The anatomy of a DQG certificate for doublet NaSi at 4.2 Å, (5e, 8o)

The bond is stretched from 2.89 to 4.2 Å. H is the Coulomb Hamiltonian of 5 electrons in the 8 natural orbitals of a ²B₂ CASSCF/cc-pVTZ solution, with 10 inner orbitals (6 a₁, 2 b₁, 2 b₂) kept full. This finite model is defined by its integrals in double precision, and its lower bounds say nothing about the continuum.

Orbitals (C2v labels; main atomic weights; outer means beyond the valence shells):
1 (a₁): Si 3sσ
2 (a₁): σ; Si 3p 54%, Na 3s 46%
3 (b₂): Si 3pπ
4 (a₁): σ*; Na 3s 54%, Si 3p 46%
5 (b₁): Si 3pπ
6 (a₁): outer Si d
7 (b₂), 8 (b₁): outer Si dπ

The determinant Φ with occupations |22100000⟩ and unpaired spins up lies at −450.6638 hartree. E is H's lowest doublet eigenvalue, in millihartree (mEh) from there, and −E will be called the correlation energy. Which spin and symmetry blocks of the D, Q and G conditions carry the lower bound, and which squares hold its slack?

Energy bounds are rounded outwards (lower ones down, upper ones up). The gaps and percentages that follow come from the printed numbers, except the channels' shares in Φ and Ψ, which are rounded to add up to 100%.

⟨H⟩ is linear in the one- and two-electron density matrices (the moments), so its minimum under conditions that every state obeys is a lower bound, here certified in interval arithmetic. The minimizing moments are called the optimum. With annihilators a, occupations n = a†a and their total N, ⟨B†B⟩ ≥ 0 for any linear combination B of monomials aa (D), a†a† (Q) or a†a (G). For aaa (T1) or a†aa (T2), the three-electron terms cancel in ⟨B†B + BB†⟩ ≥ 0. T2′ is ⟨B†B + CC†⟩ ≥ 0, where C is of type a†aa and B adds single annihilators to it. The moments are averaged over the doublet (Φ's and Ψ's below, too), and obey the sum rules ⟨S²⟩ = 3/4 and ⟨X(N − 5)⟩ = 0 for X = 1 or a†a. So the 5 electrons form 4 singlet and 6 triplet pairs, and the 11 holes 35/2 and 75/2. The singlet operators are P(p,q) = (a_p↑a_q↓ + a_q↑a_p↓)/√2, P(p,p) = a_p↑a_p↓ and C(p,q) = (a†_p↑a_q↑ + a†_p↓a_q↓)/√2, and the triplets are represented by R(p,q) = a_p↑a_q↑ and M(p,q) = a†_p↑a_q↓. Each condition thus splits into a singlet and a triplet channel, which are matrices with a row for each operator.

Full CI (252 ²B₂ functions) gives a state Ψ with the leading weights |22100000⟩ 0.636, |20120000⟩ 0.180, |21110000⟩ 0.128, |02102000⟩ 0.011, |11110100⟩ 0.0070, |11101001⟩ 0.0067 and occupations 1.928, 1.467, 0.996, 0.519, 0.044, 0.017, 0.017, 0.011. Another doublet lies only about 40 mEh higher, so an optimum may resemble a mixture of states more than Ψ. Ψ proves E ≤ −97.471 and is numerically exact, so a lower bound's gap to that is its own slack. DQG gives E ≥ −121.7 in 0.4 s, a gap of 24.229 mEh, or 25% of the correlation energy.

The multipliers found write H − L = Σ w B†B, with L the bound and w ≥ 0 in mEh, up to the sum rules and the spin average. So in Φ the squares add up to −L = 121.7 mEh. These are the largest, with the leading terms of each normalized B (all such details are uncertified).
block | terms of B that annihilate Φ | its other terms | w | ⟨B†B⟩ in Φ | product
G singlet A₁ | 0.57 C(2,4) + 0.38 C(4,4) − 0.20 C(5,5) + … | 0.41 C(2,2) − 0.38 C(1,1) + 0.30 C(4,2) + … | 195 | 0.092 | 17.9
D singlet A₁ | 0.66 P(4,4) + 0.65 P(2,4) + … | 0.37 P(2,2) + … | 128 | 0.14 | 17.9
G singlet B₁ | 0.74 C(1,5) − 0.48 C(2,8) + 0.31 C(4,8) + … | 0.18 C(5,1) − 0.08 C(8,2) + … | 328 | 0.038 | 12.5
G singlet A₁ | 0.54 C(3,7) − 0.39 C(2,6) + 0.38 C(1,2) + … | 0.11 C(7,3) − 0.08 C(4,1) − 0.07 C(6,2) + 0.06 C(2,2) + 0.05 C(4,2) + … | 621 | 0.020 | 12.4
That is 50% of the sum.

In Ψ they add up to the gap, and the bound would be exact if every B annihilated Ψ. These are the largest there.
block | terms of B that annihilate Φ | its other terms | w | ⟨B†B⟩ in Ψ | product
G triplet A₁ | 0.93 M(1,1) − 0.20 M(8,8) − 0.14 M(2,4) + … | 0.05 M(4,2) − 0.02 M(3,3) + 0.01 M(4,1) | 226 | 0.016 | 3.62
G singlet B₂ | 0.59 C(3,6) + 0.52 C(1,3) + 0.44 C(2,7) + … | 0.14 C(3,1) + 0.11 C(6,3) + 0.08 C(7,2) + … | 535 | 0.0055 | 2.94
G singlet A₁ | 0.54 C(3,7) − 0.39 C(2,6) + 0.38 C(1,2) + … | 0.11 C(7,3) − 0.08 C(4,1) − 0.07 C(6,2) + 0.06 C(2,2) + 0.05 C(4,2) + … | 621 | 0.0034 | 2.11
G singlet B₁ | 0.74 C(1,5) − 0.48 C(2,8) + 0.31 C(4,8) + … | 0.18 C(5,1) − 0.08 C(8,2) + … | 328 | 0.0038 | 1.25
That is 41% of the sum.

Each channel's share of those two sums, over all its squares before rounding, and the bound without it:
channel | rows | in Φ | in Ψ | E ≥ without it | factor on the gap
D singlet | 36 | 32% | 11% | −156.8 | ×2.45
D triplet | 28 | < 1% | 8% | −128.0 | ×1.26
Q singlet | 36 | 6% | 4% | −125.1 | ×1.14
Q triplet | 28 | < 1% | < 1% | −121.7 | ×1.00
G singlet | 64 | 51% | 39% | −228.4 | ×5.40
G triplet | 64 | 11% | 38% | −140.1 | ×1.76

Without the G singlet, the optimum violates G, for example on orbitals 1 [Si 3sσ] and 3 [Si 3pπ]. Take B₁ = a†₁↑a₃↑ and B₂ = a†₁↓a₃↓.
rounded mean of | Ψ | optimum
B₁†B₁ = (1−n₁↑)n₃↑ = n₃↑ − n₁↑n₃↑ | 0.017 | −0.013
B₂†B₂ = (1−n₁↓)n₃↓ = n₃↓ − n₁↓n₃↓ | 0.017 | −0.013
B₁†B₂ = a†₃↑a₁↑a†₁↓a₃↓ = −a†₁↓a†₃↑a₃↓a₁↑ | −0.001 | −0.043
The last column's −0.013 for B₁ is already impossible, and the cross term makes it worse. For B = B₁ + B₂, ⟨B†B⟩ = −0.013 − 0.013 − 2×0.043 = −0.112, against 0.032 in Ψ.

Without the D singlet, the optimum violates D, for example on orbital 5 [Si 3pπ]. For B = a₅↓a₅↑, B†B = n₅↑n₅↓ has the mean 0.018 in Ψ, but −0.101 in that optimum.

Without the G triplet, the optimum violates G, for example on orbital 1 [Si 3sσ]. For B = a†₁↑a₁↓, B†B = (1−n₁↑)n₁↓ = n₁↓ − n₁↑n₁↓ has the mean 0.016 in Ψ, but −0.041 in that optimum.

Without the D triplet, the optimum violates D, for example on orbitals 3 [Si 3pπ] and 6 [outer Si d]. For B = a₆↑a₃↑, B†B = n₃↑n₆↑ has the mean 0.003 in Ψ, but −0.008 in that optimum.

Without the Q singlet, the optimum violates Q, for example on orbitals 1 [Si 3sσ] and 3 [Si 3pπ]. Take B₁ = a†₁↑a†₁↓ and B₂ = a†₃↑a†₃↓.
rounded mean of | Ψ | optimum
B₁†B₁ = (1−n₁↑)(1−n₁↓) = 1 − n₁↑ − n₁↓ + n₁↑n₁↓ | 0.020 | 0.046
B₂†B₂ = (1−n₃↑)(1−n₃↓) = 1 − n₃↑ − n₃↓ + n₃↑n₃↓ | 0.009 | 0.030
B₁†B₂ = a₁↓a₁↑a†₃↑a†₃↓ = a†₃↑a†₃↓a₁↓a₁↑ | 0.000 | −0.053
In the last column the cross term's size exceeds the Cauchy–Schwarz limit √(0.046×0.030) = 0.037. For B = B₁ + B₂, ⟨B†B⟩ = 0.046 + 0.030 − 2×0.053 = −0.030, against 0.029 in Ψ.

Dropping a single symmetry block of G gives these lower bounds, and factors on the gap.
symmetry | rows | singlet | triplet
A₁ | 24 | −183.3 (×3.54) | −134.0 (×1.51)
A₂ | 8 | −121.8 (×1.00) | −121.7 (×1.00)
B₁ | 16 | −139.2 (×1.72) | −122.4 (×1.03)
B₂ | 16 | −150.8 (×2.20) | −124.7 (×1.12)

Adding three-index channels to DQG, one at a time:
added | rows | E ≥ | gap closed | seconds
T1 doublet | 168 | −117.20 | 19% | 0.6
T1 quartet | 56 | −121.7 | 0% | 0.4
T2′ doublet | 520 | −98.846 | 94% | 2.7
T2′ quartet | 224 | −115.13 | 27% | 0.7
all four | 968 | −98.828 | 94% | 3.8